Lowest level of a hexomino with attractive walls

· A B C
D E F ·

In the union of these 6 unit squares, a particle has the energy ∫|∇ψ|² + ∮αψ², so that ∂ψ/∂n + αψ = 0 on the boundary. Here α = −1 on every wall. Bound the lowest eigenvalue λ, in the continuum. How does λ respond to a change of one wall?

Bounds are rounded outwards (lower ones down, upper ones up). Gaps come from the printed bounds.

A constant ψ gives λ ≤ (−1×12)/6 = −2. Along a straight run of squares, the energy per unit probability is at least the lowest level of an interval with the same length and end coefficients.

direction | runs | length | α at the ends | level ≥
along x | ABC, DEF | 3 | −1, −1 | −1.170
along y | AE, BF | 2 | −1, −1 | −1.440
along y | C, D | 1 | −1, −1 | −2.383

No square's two runs are cheaper than C's, so slicing gives λ ≥ −3.553.

From above, try a piecewise bilinear ψ with these corner values:

 ·  6  4  7 19
19  5  2  5 19
19  7  4  6  ·

Summed over A to F, ∫|∇ψ|² = (52 + 78 + 1024 + 1024 + 78 + 52)/6 = 1154/3 and ∫ψ² = (676 + 768 + 6136 + 6136 + 768 + 676)/36 = 3790/9. The integral of ψ² is 1578 where α = −1. So λ ≤ −1074/379 ≤ −2.833.

Hersch's method gives each shared edge its own number p, and adds p∫ψ² over that edge to the energy on one side and −p∫ψ² on the other, which changes nothing in total. Each square then separates into intervals with these Robin coefficients at their ends (α at walls), and λ is at least the lowest square's level. The table gives each interval's two coefficients and its ground state, with rounded constants and coordinates measured within the square, and adds up the exact levels, each rounded down.

square | x ends: ground state | y ends: ground state | level ≥
A | (−1, −0.2): cosh(1.25(1−x) − 0.16) | (−0.3, −1): cosh(1.28y − 0.24) | −1.572 − 1.646 = −3.218
B | (0.2, −1.3): cosh(1.42x + 0.14) | (0.3, −1): cosh(1.13y + 0.27) | −2.016 − 1.275 = −3.291
C | (1.3, −1): sinh(0.956x + 0.94) | (−1, −1): cosh(1.54y − 0.77) | −0.914 − 2.383 = −3.297
D | (−1, 1.3): sinh(0.956(1−x) + 0.94) | (−1, −1): cosh(1.54y − 0.77) | −0.914 − 2.383 = −3.297
E | (−1.3, 0.2): cosh(1.42(1−x) + 0.14) | (−1, 0.3): cosh(1.13(1−y) + 0.27) | −2.016 − 1.275 = −3.291
F | (−0.2, −1): cosh(1.25x − 0.16) | (−1, −0.3): cosh(1.28(1−y) − 0.24) | −1.572 − 1.646 = −3.218

Hence λ ≥ −3.297, set by C and D. Subdividing tightens this. Each row below uses the optimal p on its grid for the lower bound, and Rayleigh–Ritz with piecewise biquadratic functions for the upper one. Graded parts grow as 1:3:5:… from both ends.

parts per side | numbers p | functions | lower | upper | gap/(−upper) | time
1 | 6 | 37 | −3.292 | −3.260 | 0.98% | 8 ms
2 equal | 36 | 121 | −3.277 | −3.265 | 0.37% | 10 ms
4 graded | 168 | 433 | −3.2704 | −3.2671 | 0.10% | 20 ms
8 graded | 720 | 1633 | −3.26836 | −3.26754 | 0.025% | 70 ms
16 graded | 2976 | 6337 | −3.26781 | −3.26759 | 0.0067% | 0.3 s

With a single wall changed, the same two methods give these enclosures of λ, for seven of the eight walls.

wall | α | lower | upper
left of A | −1 → 0 | −3.240 | −3.239
bottom of C | −1 → 0 | −3.228 | −3.226
top of D | −1 → 0 | −3.228 | −3.226
right of C | −1 → 0 | −3.227 | −3.226
left of D | −1 → 0 | −3.227 | −3.226
top of ABC | −1 → 0 | −3.209 | −3.208
bottom of DEF | −1 → 0 | −3.209 | −3.208